A moment hierarchy for spins 1 on a triangulated polyhedron with 11 vertices

All 11 sites have spin s = 1. H = Σ J Sᵢ·Sⱼ over 27 bonds:
J = 1 on the path 1–2–…–11, 1–4, 1–6, 2–4, 2–6, 2–7, 2–11, 3–9, 3–11, 4–6, 4–9, 5–8, 5–9, 6–8, 7–11, 8–10, 8–11, 9–11
It has 177,147 states and 12 site symmetries. Enclose its ground-state energy E₀.

Bounds are rounded outwards (lower ones down, upper ones up). Gaps and percentages come from the printed bounds.

Luttinger–Tisza. As a matrix, J + diag(μ) ⪰ 0 for μ = 1.8 on {1,10}, 2 on {2,4,6,8,9,11} and 2.4 on {3,5,7}. Then H + ½Σ μSᵢ² is a sum of squares, and E₀ ≥ −½Σ μ s(s+1) = −½(2×1.8×2 + 6×2×2 + 3×2.4×2) ≥ −22.800. With s² instead, unentangled states have ⟨H⟩ ≥ −11.400.

Or split H into solvable pieces and their symmetry images, and add up the minima. S(A) sums the spins on the sites A:
  0.5 S₃·S(2,4,9,11) ≥ −0.5×1×(4 + 1) = −2.5; likewise S₅·S(4,6,8,9) and S₇·S(2,6,8,11)
  0.5 S(1,2,4,6)² ≥ 0; likewise S(8,9,10,11)²
  0.25 S(2,3,11)² ≥ 0; likewise S(2,7,11)², S(3,4,9)², S(4,5,9)², S(5,6,8)² and S(6,7,8)²
Pairs in several pieces get their full J: 2×0.5 = 1 on 2–3, 2–11 (and pairs equivalent by symmetry). Subtract the squares' s(s+1) terms, 8.5×2 = 17. So E₀ ≥ −3×2.5 − 17 = −24.5.

From above, couple spins of sizes a and b to c (a ⊗ b → c), step by step. In a coupled state Sᵢ acts as gᵢS(A) (projection theorem), with g = 1 at first. Joining A to B adds the energy K times the product S(A)·S(B), where K = Σ J gᵢgⱼ over the bonds between them:
  Align S(1,3,7) to 3: g = 1/3.
  Align S(4,8) to 2: g = 1/2.
  Align S(6,9) to 2: g = 1/2.
  S(1,3,7) with S₂, 3 ⊗ 1 → 2: product (6 − 12 − 2)/2 = −4, K = 3×1×(1/3) = 1, energy −4; g scales by (12 − 4)/6 = 4/3 and −1/3.
  S(4,8) with S(6,9), 2 ⊗ 2 → 2: product (6 − 6 − 6)/2 = −3, K = 4×1×(1/2)×(1/2) = 1, energy −3; g scales by 1/2 and 1/2.
  S(1,2,3,7) with S₁₀, 2 ⊗ 1 → 3: product (12 − 6 − 2)/2 = 2, K = 0, energy 0; g scales by (6 + 2)/12 = 2/3 and 1/3.
  S(1,2,3,7,10) with S₁₁, 3 ⊗ 1 → 2: product (6 − 12 − 2)/2 = −4, K = 1×(−2/9) + 2×1×(8/27) + 1×(1/3) = 19/27, energy −76/27; g scales by (12 − 4)/6 = 4/3 and −1/3.
  S(1,2,3,7,10,11) with S₅, 2 ⊗ 1 → 3: product (12 − 6 − 2)/2 = 2, K = 0, energy 0; g scales by (6 + 2)/12 = 2/3 and 1/3.
  S(1,2,3,5,7,10,11) with S(4,6,8,9), 3 ⊗ 2 → 1: product (2 − 12 − 6)/2 = −8, K = 6×1×(1/4)×(64/243) + 2×1×(−16/81)×(1/4) + 4×1×(1/4)×(1/3) + 2×1×(1/4)×(8/27) + 2×1×(−2/9)×(1/4) = 2/3, energy −16/3.
So E₀ ≤ −4 − 3 − 76/27 − 16/3 = −409/27, with S = 1.

Matrix-product states of spin 1 keeping 10, 30, 100 and 141 multiplets (2 s) certify E₀ ≤ −15.667, −15.974, −15.998 and −15.998. From below, minimize ⟨H⟩ over moments that obey ⟨O†O⟩ ≥ 0 for O in a growing span of operators, and two commutator conditions that any ground state meets. Quadratics are Sᵢ·Sⱼ, Sᵢ×Sⱼ and the symmetric traceless tensors SᵢᵃSⱼᵇ (also with i = j). Gaps are relative to the best trial energy, −15.998:
  the identity and the 11 spins, which is Luttinger–Tisza with the best μ (10 moments, <0.1 s): E₀ ≥ −22.800, gap 43%
  + quadratics on the 27 bonds (117 moments, <0.1 s): E₀ ≥ −17.306, gap 8.2%
  + quadratics on 54 pairs within distance 2 (181 moments, 0.2 s): E₀ ≥ −16.817, gap 5.1%
  + quadratics on all 55 pairs (181 moments, 0.2 s): E₀ ≥ −16.784, gap 4.9%
  + ⟨[H, Sᵢ·Sⱼ×Sₖ]⟩ = 0 (181 moments, 0.1 s): E₀ ≥ −16.725, gap 4.5%
  + ⟨[O†, [H, O]]⟩ ≥ 0 (181 moments, 0.4 s): E₀ ≥ −16.668, gap 4.2%
  + Sᵢ(Sⱼ·Sₖ) and Sᵢ·Sⱼ×Sₖ on connected sites (1650 moments, 5 s): E₀ ≥ −16.245, gap 1.5%
So −1.4769 ≤ E₀/11 ≤ −1.4543. Entanglement gains at least −11.4 + 15.998 = 4.598, and the enclosure's width, 0.247, is 5.4% of that.

The quadratics gain 6.016 in reaching −16.784. That bound falls to −17.458 (11% of the gain lost) without Sᵢ·Sⱼ, falls to −20.187 (57% of the gain lost) without Sᵢ×Sⱼ and falls to −16.795 (under 1% of the gain lost) without the tensors.

Uncertified mean ⟨Sᵢ·Sⱼ⟩ in the last relaxation (trial state in brackets), for 46 of the 55 pairs:
  distance 1: −0.896 (−0.881) on 6 pairs like 1–2, −0.838 (−0.830) on 12 pairs like 2–3, 0.019 (0.007) on 6 pairs like 2–4, −0.309 (−0.264) on 3 pairs like 2–11
  distance 2: 0.830 (0.842) on 6 pairs like 1–3, −0.441 (−0.467) on 6 pairs like 1–8, −0.417 (−0.431) on 6 pairs like 2–5
  distance 3: 0.618 (0.681) on 1–10
The pieces' gap of 53% arises as the trial state's unrounded correlations give 0.5 S₃·S(2,4,9,11) ≈ −1.66 against −2.5, 0.5 S(1,2,4,6)² ≈ 1.4 against 0 and 0.25 S(2,3,11)² ≈ 0.54 against 0.

With ⟨H⟩ at most the trial energy, quadratics and commutators certify that in any ground state ⟨Sᵢ·Sⱼ⟩, averaged over the 6 pairs like 2–4, is in [−0.409, 0.512], which leaves its sign open. Likewise S(S+1) ≤ 7.3, so the total spin is at most 2.